Testing a trial state with one node for a three-term power-law potential in two dimensions

(a) A particle in two dimensions has H = −∇² + V with V = 2r³ − r/2 − 4/r (ħ²/2m = 1). E₀ < E₁ < … are its levels with angular momentum ℓ = 2. Writing ψ = r²e^(2iθ)f(r) makes f a radial function in 6 dimensions, with ∇²f = f″ + 5f′/r and weight r⁵. The state f = (r − 1)φ with φ = e^(−3r) has as many nodes as the eigenfunction of E₁, and mean energy C. Prove or refute the claim E₁ ≤ C.
(b) As in (a), with V = 2r³ − r/2 − 10/r and f = (r − 4/5)φ.

Bounds are rounded outwards (lower ones down, upper ones up), and C is rounded towards E₁. Gaps and percentages come from the rounded numbers as printed.

(a) The variational principle covers the trial state only if it is orthogonal to the exact lowest state. Here f′/φ = 4 − 3r. Averaging over the normalized φ², ⟨rⁿ⁺¹⟩/⟨rⁿ⟩ = (n + 6)/6, so ⟨1/r⟩ = 6/5, ⟨r⟩ = 1, ⟨r²⟩ = 7/6, ⟨r³⟩ = 14/9, ⟨r⁴⟩ = 7/3 and ⟨r⁵⟩ = 35/9. Then
  norm = ⟨r² − 2r + 1⟩ = 7/6 − 2 + 1 = 1/6
  kinetic = ⟨9r² − 24r + 16⟩ = 21/2 − 24 + 16 = 5/2
  potential = ⟨2r⁵ − 4r⁴ + 3r³/2 + r² − 9r/2 + 8 − 4/r⟩ = 70/9 − 28/3 + 7/3 + 7/6 − 9/2 + 8 − 24/5 = 29/45
so C = (5/2 + 29/45)/(1/6) = 283/15 > 18.86.

The isotonic potential V₀ = 1225r²/256 − 615/(1024r²) has levels eₙ = (35/16)(4n + 91/16). Since
  r²(V − V₀ + 29/4) = 2r⁵ − 1225r⁴/256 − r³/2 + 29r²/4 − 4r + 615/1024 = (r − 3/2)²[(r − 1/3)²(2r + 717/352) + (9583/19008)(r − 21/74)²] + 49r⁴/6912 + 13r³/288 ≥ 0
min–max gives E₁ ≥ 5425/256 − 29/4 = 3569/256.

A second Ritz value is always an upper bound. Take φ = r⁴ e^(−6r) and the orthogonal χ = (r − 7/6)φ. Matrix elements are taken as (g, Hh) = ∫(g′h′ + Vgh). Averaging over the normalized φ², ⟨rⁿ⁺¹⟩/⟨rⁿ⟩ = (n + 14)/12, so ⟨1/r²⟩ = 12/13, ⟨1/r⟩ = 12/13, ⟨r⟩ = 7/6, ⟨r²⟩ = 35/24, ⟨r³⟩ = 35/18, ⟨r⁴⟩ = 595/216 and ⟨r⁵⟩ = 595/144. Then
  (φ, Hφ) = ⟨2r³ − r/2 + 36 − 52/r + 16/r²⟩ = 35/9 − 7/12 + 36 − 48 + 192/13 = 2843/468
  (φ, Hχ) = ⟨2r⁴ − 7r³/3 − r²/2 + 439r/12 − 100 + 242/(3r) − 56/(3r²)⟩ = 595/108 − 245/54 − 35/48 + 3073/72 − 100 + 968/13 − 224/13 = 289/1872
  (χ, Hχ) = ⟨2r⁵ − 14r⁴/3 + 20r³/9 + 223r²/6 − 10705r/72 + 628/3 − 1057/(9r) + 196/(9r²)⟩ = 595/72 − 4165/324 + 350/81 + 7805/144 − 74935/432 + 628/3 − 4228/39 + 784/39 = 12605/8424
  ‖χ‖² = ⟨r² − 7r/3 + 49/36⟩ = 35/24 − 49/18 + 49/36 = 7/72
The Ritz values solve (E − 2843/468)(E − 12605/819) = 83521/340704, so E₀ ≤ 70321/6552 − √((3391/728)² + 83521/340704) < 6.05 and E₁ ≤ 70321/6552 + √((3391/728)² + 83521/340704) < 15.42. That is less than C, so the claim is true here.

So 13.94 ≤ E₁ ≤ 15.42, a gap of 17% of the spacing E₁ − E₀ (8.95). Numerically (uncertified) E₁ ≈ 14.590. On the same scale the lower bound misses it by 7.3%, and the upper by 9.3%.

(b) Here f′/φ = 17/5 − 3r. Averaging over the normalized φ², ⟨rⁿ⁺¹⟩/⟨rⁿ⟩ = (n + 6)/6, so ⟨1/r⟩ = 6/5, ⟨r⟩ = 1, ⟨r²⟩ = 7/6, ⟨r³⟩ = 14/9, ⟨r⁴⟩ = 7/3 and ⟨r⁵⟩ = 35/9. Then
  norm = ⟨r² − 8r/5 + 16/25⟩ = 7/6 − 8/5 + 16/25 = 31/150
  kinetic = ⟨9r² − 102r/5 + 289/25⟩ = 21/2 − 102/5 + 289/25 = 83/50
  potential = ⟨2r⁵ − 16r⁴/5 + 39r³/50 + 4r²/5 − 258r/25 + 16 − 32/(5r)⟩ = 70/9 − 112/15 + 91/75 + 14/15 − 258/25 + 16 − 192/25 = 103/225
so C = (83/50 + 103/225)/(31/150) = 953/93 > 10.24.

Let ξ = P exp(−∫W dr) have one node. States that vanish at ξ's node form a subspace of codimension one, on which Barta's argument works on each side, so E₁ ≥ inf U with U = Hξ/ξ = V + div W − W² + (2WP′ − ∇²P)/P and div W = W′ + 5W/r. W is chosen to cancel the pole, and primes mean d/dr. Take P = r − 1 and W = 89r/40 + 11/(40r). Then
  2WP′ − ∇²P = 89r/20 − 89/(20r) = (89/20 + 89/(20r))(r − 1)
  V + div W − W² = 2r³ − 7921r²/1600 − r/2 + 9701/800 − 10/r + 1639/(1600r²)
  U = 2r³ − 7921r²/1600 − r/2 + 13261/800 − 111/(20r) + 1639/(1600r²)
  r²(U − 11789/1440) = 2r⁵ − 7921r⁴/1600 − r³/2 + 15101r²/1800 − 111r/20 + 1639/1600 = (r − 3/2)²[2r(r − 1/3)² + (19279/8100)(r − 16863/38558)² + 11/289185] + 67r⁴/25920 ≥ 0
so E₁ ≥ 11789/1440 > 8.18.

Take φ = r² e^(−5r) and the orthogonal χ = (r − 1)φ. Averaging over the normalized φ², ⟨rⁿ⁺¹⟩/⟨rⁿ⟩ = (n + 10)/10, so ⟨1/r²⟩ = 25/18, ⟨1/r⟩ = 10/9, ⟨r⟩ = 1, ⟨r²⟩ = 11/10, ⟨r³⟩ = 33/25, ⟨r⁴⟩ = 429/250 and ⟨r⁵⟩ = 3003/1250. Then
  (φ, Hφ) = ⟨2r³ − r/2 + 25 − 30/r + 4/r²⟩ = 66/25 − 1/2 + 25 − 100/3 + 50/9 = −287/450
  (φ, Hχ) = ⟨2r⁴ − 2r³ − r²/2 + 51r/2 − 60 + 36/r − 4/r²⟩ = 429/125 − 66/25 − 11/20 + 51/2 − 60 + 40 − 50/9 = 839/4500
  (χ, Hχ) = ⟨2r⁵ − 4r⁴ + 3r³/2 + 26r² − 181r/2 + 104 − 42/r + 4/r²⟩ = 3003/625 − 858/125 + 99/50 + 143/5 − 181/2 + 104 − 140/3 + 50/9 = 5117/5625
  ‖χ‖² = ⟨r² − 2r + 1⟩ = 11/10 − 2 + 1 = 1/10
The Ritz values solve (E + 287/450)(E − 10234/1125) = 703921/2025000, so E₀ ≤ 19033/4500 − √((7301/1500)² + 703921/2025000) < −0.67 and E₁ ≤ 19033/4500 + √((7301/1500)² + 703921/2025000) < 9.14. That is less than C, so the claim is true here.

So 8.18 ≤ E₁ ≤ 9.14, a gap of 10% of the spacing E₁ − E₀ (9.47). Numerically (uncertified) E₁ ≈ 8.534. On the same scale the lower bound misses it by 3.7%, and the upper by 6.4%.